Contact forces on a line: energy bounds for ABC with masses 1 : 1 : 2

Particles on a continuous line, at zero total momentum, have H = Σpᵢ²/2mᵢ − Σgᵢⱼ δ(xᵢ − xⱼ), with ħ = 1, masses m_A = 1, m_B = 1 and m_C = 2, and couplings g_AC = 2, g_BC = 0 and g_AB = 1, 2 or 5. Bound the bottom E of the spectrum of ABC, and test its stability.

Bounds given as decimals are rounded outwards (lower ones down, upper ones up), and decimal values of ε down. Percentages come from the printed numbers.

Pairs. If the kinetic energy is shared out as Σaᵢⱼpᵢⱼ², with pᵢⱼ conjugate to xᵢ − xⱼ, each attractive pair contributes at least −g²/4a. With μ the reduced mass, the naive a = 1/(4μ) drops the pairs' overall motion, and Hall and Post's a = (mᵢ + mⱼ)/(2μΣm) does not. Their optimized version also mixes spectators' momenta into each pᵢⱼ (particles are numbered alphabetically). Percentages are gaps to the best upper bound, relative to its size.
For g_AB = 1, the attractive pairs AB and AC get a = (1/2, 3/8) and E ≥ −1/2 − 8/3 = −19/6 (93%), or a = (1/2, 9/16) and E ≥ −1/2 − 16/9 = −41/18 (39%). With p₁₂ = (p₁ − p₂)/2 + (141/374)p₃ and p₁₃ = (p₁ − p₃)/2 − (1/21)p₂, the shares can be a = (0.7784, 0.7382), rounded down, and E ≥ −1.676 (2.0%).
For g_AB = 2, the attractive pairs AB and AC get a = (1/2, 3/8) and E ≥ −2 − 8/3 = −14/3 (89%), or a = (1/2, 9/16) and E ≥ −2 − 16/9 = −34/9 (53%). With p₁₂ = (p₁ − p₂)/2 + (43/170)p₃ and p₁₃ = (p₁ − p₃)/2 + (5/52)p₂, the shares can be a = (0.8864, 0.6958), rounded down, and E ≥ −2.566 (3.7%).
For g_AB = 5, the attractive pairs AB and AC get a = (1/2, 3/8) and E ≥ −25/2 − 8/3 = −91/6 (92%), or a = (1/2, 9/16) and E ≥ −25/2 − 16/9 = −257/18 (81%). With p₁₂ = (p₁ − p₂)/2 + (3/31)p₃ and p₁₃ = (p₁ − p₃)/2 + (91/282)p₂, the shares can be a = (0.98138, 0.58961), rounded down, and E ≥ −8.065 (2.2%).

Orderings. Cut space into the orderings of the particles, and split each contact's g into shares y and y′ for the two orderings that meet there. In one ordering, give the particles numbers u that step up by y from left to right. Completing the squares |∂ᵢΨ + 2mᵢuᵢΨ|², with Σmu shifted to 0, absorbs those shares and leaves the energy ε = −2[Σmu² − (Σmu)²/Σm], so E ≥ min ε. One choice is y = g/2. Another is Barta's, 2mᵢuᵢ = −∂ᵢ ln ψ for ψ = exp(−Σκᵢⱼ|xᵢ − xⱼ|) with κ = μg, and then ε is ψ's local energy. Mirror images are counted together.
For g_AB = 1, κ = 1/2 (AB), 4/3 (AC) and 0 (BC).
ordering | ε for y = g/2 | 2mu from ψ | its ε
ABC | −3/8 | −11/6, 1/2, 4/3 | −9/4
ACB | −3/2 | −11/6, 4/3, 1/2 | −9/4
BAC | −27/8 | −1/2, −5/6, 4/3 | −11/12
Halving is limited by BAC, where u = (0, 1/2, 3/2) and E ≥ −2[19/4 − (7/2)²/4] = −27/8 (105%). Barta's choice is limited by ABC, and gives E ≥ −9/4 (37%).
For g_AB = 2, κ = 1 (AB), 4/3 (AC) and 0 (BC).
ordering | ε for y = g/2 | 2mu from ψ | its ε
ABC | −3/2 | −7/3, 1, 4/3 | −11/3
ACB | −3/2 | −7/3, 4/3, 1 | −11/3
BAC | −11/2 | −1, −1/3, 4/3 | −1
Halving is limited by BAC, where u = (0, 1, 2) and E ≥ −2[9 − 5²/4] = −11/2 (122%). Barta's choice is limited by ABC, and gives E ≥ −11/3 (48%).
For g_AB = 5, κ = 5/2 (AB), 4/3 (AC) and 0 (BC).
ordering | ε for y = g/2 | 2mu from ψ | its ε
ABC | −75/8 | −23/6, 5/2, 4/3 | −131/12
ACB | −3/2 | −23/6, 4/3, 5/2 | −131/12
BAC | −131/8 | −5/2, 7/6, 4/3 | −17/4
Halving is limited by BAC, where u = (0, 5/2, 7/2) and E ≥ −2[123/4 − (19/2)²/4] = −131/8 (108%). Barta's choice is limited by ABC, and gives E ≥ −131/12 (38%).

Best shares. Maximizing min ε, with y + y′ ≥ g at each contact, is a convex problem, whose solution is rounded here. The last column compares its multipliers with the orderings' probabilities in the best one-term trial state, each rounded so that they add up to 1. For g_AB = 1:
ordering | y | ε | probability
ABC | 1.05, 0.01 | −1.675 | 0.203 / 0.167
ACB | 1.06, −0.01 | −1.675 | 0.427 / 0.390
BAC | −0.05, 0.94 | −1.677 | 0.370 / 0.443
So E ≥ −1.677, and with six decimals in y, E ≥ −1.676 (2.0%, 0.05 s).
For g_AB = 2:
ordering | y | ε | probability
ABC | 1.4, −0.16 | −2.544 | 0.289 / 0.245
ACB | 1.25, 0.16 | −2.583 | 0.369 / 0.326
BAC | 0.6, 0.75 | −2.565 | 0.342 / 0.429
So E ≥ −2.583, and with six decimals in y, E ≥ −2.565 (3.6%, 0.01 s).
For g_AB = 5:
ordering | y | ε | probability
ABC | 2.68, −0.67 | −8.081 | 0.381 / 0.354
ACB | 2.01, 0.67 | −8.081 | 0.253 / 0.207
BAC | 2.32, −0.01 | −8.028 | 0.366 / 0.439
So E ≥ −8.081, and with six decimals in y, E ≥ −8.061 (2.2%, 0.02 s).

Upper bounds. The state exp(−Σ c × gap between neighbours) is continuous if each rate c depends only on the two groups that the gap separates, and an ordering then has weight Π1/c, as does its mirror image.
For g_AB = 1, ψ has c = 11/6 (A|BC), 1/2 (B|AC) and 4/3 (C|AB), and the weighted mean of its ε gives E ≤ −19/12. Rates (1.7, 0.64, 1.5) give −1.627, and a sum of six such terms gives −1.643 (0.7 s).
For g_AB = 2, ψ has c = 7/3 (A|BC), 1 (B|AC) and 4/3 (C|AB), and the weighted mean of its ε gives E ≤ −7/3. Rates (2.1, 1.2, 1.6) give −2.434, and a sum of six such terms gives −2.475 (1.7 s).
For g_AB = 5, ψ has c = 23/6 (A|BC), 5/2 (B|AC) and 4/3 (C|AB), and the weighted mean of its ε gives E ≤ −91/12. Rates (3.6, 2.9, 1.7) give −7.811, and a sum of six such terms gives −7.891 (0.8 s).

Result. The same method bounds the fragments, whose energies are the break-up thresholds. For g_AB = 1, −1.676 ≤ E ≤ −1.643. The thresholds obey E(AC) ≥ −4/3, E(AB) ≥ −1/4 and E(BC) ≥ 0, so ABC is stable by at least 0.30. For g_AB = 2, −2.565 ≤ E ≤ −2.475. The thresholds obey E(AC) ≥ −4/3, E(AB) ≥ −1 and E(BC) ≥ 0, so ABC is stable by at least 1.1. For g_AB = 5, −8.061 ≤ E ≤ −7.891. The thresholds obey E(AB) ≥ −25/4, E(AC) ≥ −4/3 and E(BC) ≥ 0, so ABC is stable by at least 1.6.